The best shape of cluster for the spinless t–V model on the square lattice at n = 2/5

Spinless fermions move on an infinite two-dimensional lattice. The bond vectors, in the lattice basis, are (1,0), (0,1). Each site has four bonds.

  H = Σ_bonds [−t T_ij + V n_i n_j],

with T_ij = c†_i c_j + h.c. and n_i = c†_i c_i. Here t = 1 and V = −0.5. There are n = 2/5 fermions per site, and e is the ground-state energy per site.

Which of these clusters of five sites gives the highest lower bound on e? Sites are named by position, so 10 is the site at (1,0).
  (a) 00 01 02 10 12
  (b) 01 02 10 11 21
  (c) 01 10 11 12 21
  (d) 00 01 02 10 11

Bounds are rounded outwards (lower ones down, upper ones up). Gaps come from the printed numbers.

Averaging a ground state over the lattice's symmetries keeps its energy and gives equivalent terms equal means. So if a cluster operator h has the same total coefficient, for each type of term, as one cell of H − μ Σ n_i, then e − 0.4μ = ⟨h⟩, which is at least the lowest level λ of h over all sectors of particle number. Each bound has its own best μ, and a cluster's means refer to a mixture of the lowest states of h with the right density. A cell has two bonds, so with the sites numbered as listed, equal weights are:
cluster | bonds | shape | weight of a bond | of a site
(a) | 12 14 23 35 | path | 1/2 | 1/5
(b) | 12 14 34 45 | tree | 1/2 | 1/5
(c) | 13 23 34 35 | star | 1/2 | 1/5
(d) | 12 14 23 25 45 | 4-ring, one dangling site | 2/5 | 1/5

Upper bounds come from trial states. Uncorrelated sites, filled at random, have energy −0.16. A Hartree–Fock state with about equal densities on all sites gives e ≤ −0.9123. Separate strips holding 9/10 of the bonds, in matrix-product states of bond dimension 50, give e ≤ −0.8657. A gap is the distance from a lower bound to −0.9123, relative to the energy −0.16 + 0.9123 = 0.7523 gained over the uncorrelated sites.

Each bound is at its best μ. N lists the particle numbers in one optimal mixture, with uncertified probabilities.
cluster | equal weights | optimized weights | gap | N | seconds
(a) | −1.4211 | −1.3545 | 59% | 2 | <0.1
(b) | −1.3867 | −1.2165 | 40% | 1 (0.300), 2 (0.408), 3 (0.285), 4 (0.007) | <0.1
(c) | −1.1477 | −1.0947 | 24% | 1 (0.67), 4 (0.33) | <0.1
(d) | −1.1883 | −1.1119 | 27% | 1 (0.30), 2 (0.41), 3 (0.28), 4 (0.01) | <0.1

Cluster (c) is best either way. More bonds do not settle it: (d) has 5, against 4 in (c). Reweighting helps (b) most, by 0.1702.

The weights of (a), at μ = −2, round to
  h = −1.42(T_12 + T_23)/2 − 0.58(T_14 + T_35)/2 − 0.64(n_1 n_2 + n_2 n_3)/2 − 0.36(n_1 n_4 + n_3 n_5)/2 + 1.01(n_1 + n_3)/2 + 0.71 n_2 + 0.28(n_4 + n_5)/2.
With 0, 1, 2, … fermions the lowest levels are about 0.00, −0.48, −0.554, −0.46, −0.08, 1.00. The proved minimum gives e ≥ −0.5545 − 2 × 0.4 = −1.3545.

The weights of (d), at μ = −1.01, round to
  h = −0.95(T_12 + T_25)/2 − 0.81(T_14 + T_45)/2 − 0.24 T_23 − 0.3(n_1 n_2 + n_2 n_5)/2 − 0.18(n_1 n_4 + n_4 n_5)/2 − 0.52 n_2 n_3 + 0.23(n_1 + n_5)/2 + 0.43 n_2 + 0.25 n_3 + 0.1 n_4.
The levels are about 0.00, −0.709, −0.707, −0.708, −0.707, 0.01. The proved minimum gives e ≥ −0.7089 − 1.01 × 0.4 = −1.1129. A separate certificate, not shown, has less rounded coefficients, and its own minimum over all particle numbers gives −1.1119.

For (c), at μ = −1.21, h is the sum over rows of the coefficient times the average of the operators.
operators | equal share | mean at equal shares (uncertified) | optimized coefficient, rounded
n_i, total 1.21:
  n_1, n_2, n_4, n_5 | 4/5 | 0.36 | 0.43
  n_3 | 1/5 | 0.56 | 0.78
The terms that leave no choice add −2(T_13 + T_23 + T_34 + T_35)/4 − (n_1 n_3 + n_2 n_3 + n_3 n_4 + n_3 n_5)/4.
The levels are about 0.00, −0.611, −0.596, −0.595, −0.610, 0.21. The proved minimum gives e ≥ −0.6113 − 1.21 × 0.4 = −1.0953. A separate certificate with less rounded coefficients gives −1.0947. Equal weights let ⟨n_3⟩ exceed ⟨n_1⟩ by 0.20, and the optimum brings both to about 0.40.

The gap 0.1824 of (c) splits among the terms of H by the difference of their uncertified means:
term | coefficient per site | mean in the bound | in the best trial state | part of the gap
T_ij | −2 | 0.48245 | 0.39573 | 0.173
n_i n_j | −1 | 0.12978 | 0.12085 | 0.009

Two shapes can share H, each adding its own λ. Pairing (c) with (a), (b) or (d) gains nothing at this precision.

Result: −1.0947 ≤ e ≤ −0.9123, a gap of 24%. The lower bound comes from the separate certificate for cluster (c).

With V tripled, the optimized bounds become (a) −1.5063, (b) −1.4271, (c) −1.4089 and (d) −1.4009, so now (d) is best.